Barta's bound for the XY model on a square prism with all its sides capped

For 12 spins 1/2, H = Σ (−SᵢˣSⱼˣ − SᵢʸSⱼʸ) over 28 bonds: 1–2, 1–4, 1–5, 1–9, 1–12, 2–3, 2–6, 2–9, 2–10, 3–4, 3–7, 3–10, 3–11, 4–8, 4–11, 4–12, 5–6, 5–8, 5–9, 5–12, 6–7, 6–9, 6–10, 7–8, 7–10, 7–11, 8–11, 8–12. Bound the lowest energy E with total Sᶻ = 0, and the step from E to the lowest energy with Sᶻ = 1.

Bounds are rounded outwards (lower ones down, upper ones up) unless marked “about”, and the stars' minima are rounded down. Errors and the step's range come from the printed bounds.

Every exchange element is −1/2, though the graph has odd loops, so E ≥ min Hψ/ψ for any ψ > 0 on the 924 configurations with 6 spins down. If a counts antiparallel bonds, ψ = 1 has Hψ/ψ = −0.5a. As a is at most 20 and averages 28×2×6×6/(12×11) = 168/11, −10 ≤ E ≤ −7.636.

Take ψ = tᵃ with t = 1.11. Exchanging an antiparallel bond's spins adds −½t^(the change in a) to the diagonal energy. The worst configuration at each a:
a | configurations | down spins of the worst | Hψ/ψ
20 | 12 | {2,4,5,7,9,11} | −½(8t⁻¹ + 12t⁻⁴) ≥ −7.556
19 | 32 | {2,3,4,5,7,9} | −½(2t + 5t⁻¹ + 5t⁻² + 3t⁻³ + 4t⁻⁴) ≥ −7.806
18 | 80 | {1,3…7} | −½(6 + 12t⁻¹) ≥ −8.406
17 | 160 | {1,3,4,6,7,9} | −½(2t² + 3t + 2 + 7t⁻¹ + 3t⁻²) ≥ −8.268
16 | 180 | {3,4,5,6,9,11} | −½(8t + 8) ≥ −8.440
15 | 160 | {1,2,3,4,7,9} | −½(t⁴ + 2t³ + 2t² + 5t + 1 + t⁻¹ + t⁻² + 2t⁻³) ≥ −8.222
14 | 128 | {1,2,3,5,9,11} | −½(3t³ + 4t² + 4t + 2 + t⁻¹) ≥ −8.187
13 | 64 | {1…5,9} | −½(t⁴ + 3t³ + 3t² + 3t + 1 + 2t⁻¹) ≥ −7.725
12 | 52 | {1,2,3,4,9,11} | −½(4t⁴ + 8t³) ≥ −8.507
11 | 32 | {1,2,3,5,6,9} | −½(t⁶ + 2t⁴ + 3t³ + 2t + 2 + t⁻³) ≥ −6.981
10 | 16 | {2,3,5,6,9,10} | −½(4t⁴ + 4t³ + 2) ≥ −6.772
8 | 8 | {1,2,5,6,9,10} | −½(4t⁶ + 4t³) ≥ −6.477
So E ≥ −8.507. Raising t worsens the row a = 12, and lowering it a = 18. Numerically, those values of a hold 2.0% and 16% of the true state's weight.

For comparison, a star of d bonds with Sᶻ = m has its lowest level at −Δ/4 − ½√((d+1)²/4 + (Δ² − 1)m²) if |m| ≤ (d − 1)/2, where Δ = 0 is the zz coupling. Its polarized states, at Δd/4, lie higher. H is half the sum of the stars of 4 and 5 bonds around every site, with the minima −½√(2.5² − 1×0.5²) and −6/4, so E ≥ ½(−4×1.225 − 8×1.5) = −8.45.

The eigenvector certifies −7.93987 ≤ E ≤ −7.93986. Barta's and Rayleigh's bounds, each optimized, with parameters counted after symmetry and errors relative to that upper end:
  tᵃ (1 parameter): −8.425 (6.1%) and −7.909 (0.39%)
  a factor per bond (3 parameters): −8.425 (6.1%) and −7.919 (0.26%)
  + pairs at distance 2 (7 parameters): −8.023 (1.0%) and −7.93952 (0.0043%)
  + all pairs (7 parameters): −8.023 (1.0%) and −7.93952 (0.0043%)
Rayleigh's best t is about 1.125, and at its unrounded value Barta's bound is about −8.9.

With 5 spins down, such functions give [−7.799, −7.71425]. So by them alone the step lies between −7.799 + 7.93952 = 0.14052 and −7.71425 + 8.023 = 0.30875. That sector's eigenvector certifies [−7.71473, −7.71472], and the two eigenvectors narrow the difference to [0.22513, 0.22515].